Electron capture from Li²⁺ (n = 1) into Ne⁹⁺ (n = 3)

An electron in ℝ³ has H = −½Δ − 10/r_A − 3/r_B in atomic units, with A and B fixed R apart. In ξ = (r_A+r_B)/R and η = (r_B−r_A)/R, the level 3dσ of NeLi¹²⁺ has axial angular momentum m = 0, no node in ξ and 2 nodes in η, and 4fσ has one more in η (the names are those of the united atom). How close do their energies E come for 5 ≤ R ≤ 8?

Bounds are rounded outwards (lower ones down, upper ones up). Percentages and the tables' bounds on the gap come from the printed numbers.

A's n = 3 parabolic state with n₁ = 0, n₂ = 2 has E ≈ −50/9 − 3/R − 27/(10R²) − 54/(25R³), and B's n = 1 state with n₂ = 0 has E ≈ −9/2 − 10/R. To order 1/R these uncertified curves meet at 7/(19/18) = 6.63, and with all their terms at 6.16. Their combinations have 2 + 0 = 2 or 3 nodes in η.

With E = −2p²/R², 2r_Ar_B(H−E) is the sum of X = −∂(ξ²−1)∂ + p²(ξ²−1) − 13Rξ on ξ > 1 and Y = −∂(1−η²)∂ + p²(1−η²) − 7Rη on |η| < 1. Both levels use X's lowest eigenvalue α, with Y's third or fourth β. Those never coincide, so 3dσ and 4fσ can't cross. As α + β grows with p and vanishes at a level, the level is above a trial energy exactly when α + β > 0 there. On Laguerre and Legendre series, X and Y are diagonal plus a sum of squares. Dropping the squares beyond a cut gives exact floors under α and β, and zeroing the coefficients beyond it gives ceilings.
At R = 6.1613 and p = 10.7823, 3dσ has α ≤ −61.4319 and β ≤ 61.4317, so α + β ≤ −0.0002, and 4fσ has α ≥ −61.4320 and β ≥ 61.4325, so α + β ≥ 0.0005. In Y, 116.3(1−η²) − 43.13η crests at η = −0.19 with the value 120.3, 58.9 above 3dσ's β ≈ 61.4, so the electron has to tunnel from B to A.

At 6.1613, cuts at N Laguerre and L Legendre terms give:
N | L | 3dσ | 4fσ | apart by at least | time
2 | 11 | [−6.83, −6.12] | [−6.14, −5.94] | overlap | 10 ms
2 | 13 | [−6.219, −6.124] | [−6.129, −6.107] | overlap | 10 ms
2 | 15 | [−6.1309, −6.1248] | [−6.1285, −6.1242] | overlap | 20 ms
3 | 17 | [−6.125157, −6.125073] | [−6.124979, −6.124929] | 0.000094 | 20 ms
3 | 19 | [−6.125082, −6.125080] | [−6.124939, −6.124937] | 0.000141 | 10 ms
4 | 21 | [−6.125081, −6.125080] | [−6.124938, −6.124937] | 0.000142 | 10 ms

From 5 to 8 the two trade places. The last column has each one's probability (uncertified) of being on B's side of the crest in Y's potential.
R | 3dσ | 4fσ | gap ≤ | on B
5 | [−6.51, −6.50] | [−6.29, −6.28] | 0.23 | >0.99, <0.01
6.159 | [−6.12564, −6.12563] | [−6.12525, −6.12524] | 0.00040 | 0.97, 0.03
6.1605 | [−6.12526, −6.12525] | [−6.12507, −6.12506] | 0.00020 | 0.84, 0.16
6.1613 | [−6.1250803, −6.1250802] | [−6.1249374, −6.1249373] | 0.000143 | 0.53, 0.47
6.162 | [−6.12497, −6.12496] | [−6.12480, −6.12479] | 0.00018 | 0.21, 0.79
6.164 | [−6.12473, −6.12472] | [−6.12429, −6.12428] | 0.00045 | 0.03, 0.97
8 | [−5.98, −5.97] | [−5.76, −5.75] | 0.23 | <0.01, >0.99

A table says nothing between its rows, but the product RE falls as R grows, by the virial theorem. So on a stretch [x, y] the gap is at least (y × 4fσ's floor at y − x × 3dσ's ceiling at x)/y. For instance,
on [7.74, 8], (7.74×5.99 − 8×5.76)/8 ≥ 0.0353;
on [7.52, 7.74], (7.52×6 − 7.74×5.8)/7.74 ≥ 0.0294;
on [7.33, 7.52], (7.33×6.02 − 7.52×5.84)/7.52 ≥ 0.0278;
on [6.16133, 6.161382], (6.16133×6.125074 − 6.161382×6.124923)/6.161382 ≥ 9.93×10⁻⁵;
on [6.161278, 6.16133], (6.161278×6.125084 − 6.16133×6.124932)/6.16133 ≥ 0.000100;
on [6.161225, 6.161278], (6.161225×6.125094 − 6.161278×6.124942)/6.161278 ≥ 9.93×10⁻⁵;
on [5.07, 5.22], (5.07×6.47 − 5.22×6.25)/5.22 ≥ 0.0340;
on [5, 5.07], (5×6.5 − 5.07×6.28)/5.07 ≥ 0.130.
131 stretches prove a gap of at least 9.00×10⁻⁵, 186 stretches (3.5 s) prove 0.000130, and 303 stretches (5.2 s) prove 0.000140. So the least gap is in [0.000140, 0.000143], which fixes it to 2.1%; its top end is 0.0032% of Li²⁺'s n = 1 binding energy.

The slopes of the two series differ by 7/R² − 5.4/R³ − 6.48/R⁴ = 0.157 at R = 6.16. With that, Landau–Zener theory (no bound) gives even odds of capture in one passage at the radial speed π(0.000143)²/(2 ln 2 × 0.157) = 3.0×10⁻⁷.